The first electron miniband of a GaAs/AlGaAs superlattice with seven layers in 23 nm

At zero in-plane momentum, an electron's envelope u(z) has H = −(d/dz) p (d/dz) + V, with p = (38.1/m) meV nm² for a relative mass m. These model layers repeat without end:

layer | material | d (nm) | V (meV) | m
1 | Al0.3Ga0.7As | 1 | 250 | 0.092
2 | GaAs | 5 | 0 | 0.067
3 | Al0.2Ga0.8As | 1.5 | 165 | 0.084
4 | GaAs | 5 | 0 | 0.067
5 | Al0.1Ga0.9As | 2 | 85 | 0.075
6 | Al0.3Ga0.7As | 1.5 | 250 | 0.092
7 | GaAs | 7 | 0 | 0.067

Enclose miniband 1 for all Bloch vectors, in meV.

All bounds are rounded outwards (lower ones down, upper ones up). Widths, gaps and percentages come from the printed bounds.

A free (Neumann) cut lets u jump, so it can only lower the levels. A hard (Dirichlet) one forces u = 0, and can only raise them. Neither leaves any dependence on the Bloch vector. Cutting all seven interfaces leaves boxes with levels V + p(jπ/d)², from j = 0 if free and j = 1 if hard. Here p ≈ 414.13, 568.7, 453.6, 568.7, 508.0, 414.13, 568.7 and pπ²/d² ≈ 4087, 224.5, 1990, 224.5, 1253, 1817, 114.5. Rounded outwards, the free levels start 0, 0 and the hard ones 115, 225.

Cutting through the middles of layers 1, 3 and 6 leaves three wells.

between layers | lowest free levels ≥ | lowest hard levels ≤
1 and 3 | 34.2 | 132.0
3 and 6 | 39.6 | 84.0
6 and 1 | 28.4, 147.3 | 76.5, 307.8

Sorted, these put miniband 1 in [28.4, 76.5] and miniband 2 above 34.2, which doesn't separate them.

Each level is certified by a count. A layer's solution with end values u and w gives ⟨H − E⟩ = a(u² + w²) − 2buw, where q = √(|E − V|/p), a = pq cot qd and b = pq/sin qd (hyperbolic if E < V). Adding these forms gives an exact Schur complement, a cyclic matrix in which neighbouring interfaces couple by −b (the last by +b if u is antiperiodic). So the levels below E number Σ ⌊qd/π⌋, over layers with E > V, plus that matrix's negative pivots (Wittrick–Williams).

By Floquet theory the bottom of miniband 1 is the first periodic level. At E = 33.9, with p and q unrounded in the later columns:

layer | E − V | q | qd | a | b
1 | −216.1 | 0.7224 | 0.722 | 483.776 | 380.192
2 | 33.9 | 0.2442 | 1.221 | 50.681 | 147.804
3 | −131.1 | 0.5376 | 0.806 | 365.254 | 271.933
4 | 33.9 | 0.2442 | 1.221 | 50.681 | 147.804
5 | −51.1 | 0.3172 | 0.634 | 287.187 | 237.734
6 | −216.1 | 0.7224 | 1.084 | 376.526 | 228.644
7 | 33.9 | 0.2442 | 1.709 | −19.329 | 140.182

From the interface before layer 1, the diagonal is 464.447, 534.457, 415.935, 415.935, 337.868, 663.713, 357.197 and the corner entry −140.182. These rounded entries have pivots 464, 223, 318, 183, 219, 405, 1.1, of the same signs as the exact ones, so the count is 0 + 0 = 0 and the bottom is above 33.9.

The top of miniband 1 is the first antiperiodic level. At E = 38.7:

layer | E − V | q | qd | a | b
1 | −211.3 | 0.7143 | 0.714 | 482.28 | 380.90
2 | 38.7 | 0.2609 | 1.304 | 40.49 | 153.77
3 | −126.3 | 0.5277 | 0.792 | 363.04 | 272.97
4 | 38.7 | 0.2609 | 1.304 | 40.49 | 153.77
5 | −46.3 | 0.3019 | 0.604 | 284.14 | 239.20
6 | −211.3 | 0.7143 | 1.071 | 374.44 | 229.57
7 | 38.7 | 0.2609 | 1.826 | −38.72 | 153.32

From the interface before layer 1, the diagonal is 443.56, 522.77, 403.53, 403.53, 324.63, 658.58, 335.72 and the corner entry 153.32. These rounded entries have pivots 444, 196, 283, 140, 156, 291, −5.2, of the same signs as the exact ones, so the count is 0 + 1 = 1 and the top is below 38.7.

Bisecting on the same count gives the levels for each choice of cut:

cut at | bottom ≥ | top ≤ | excess over the last row's width | time
every interface | 0 | 115 | 2352% | –
every barrier | 28.4 | 76.5 | 926% | 0.2 s
middle of layer 1 only | 33.3 | 47.3 | 199% | 0.1 s on average
middle of layer 2 only | 33.7 | 45.2 | 145% | –
middle of layer 3 only | 33.60 | 41.42 | 67% | –
middle of layer 4 only | 33.51 | 39.47 | 27% | –
middle of layer 5 only | 30.72 | 38.62 | 68% | –
middle of layer 6 only | 32.07 | 39.76 | 64% | –
middle of layer 7 only | 32.0 | 44.3 | 162% | –
no cut | 33.92 | 38.61 | – | 81 ms

The free cut in layer 6 loses about 1.9 at the bottom. Adding γu² just after it and subtracting γu² just before it changes nothing in the uncut crystal, but makes the bound 33.43 at γ = 52, 33.92 at γ = 100 and 26.41 at γ = 210 meV nm. These γ are chosen from the uncut crystal's edge state, as about half, once and twice its p(du/dz)/u ≈ 104 there.

With no cut, the bottom is also at most 33.93 and the top at least 38.60, so the width lies in [4.67, 4.69]. Miniband 2 starts in [47.37, 47.38], so the gap above lies in [8.76, 8.78].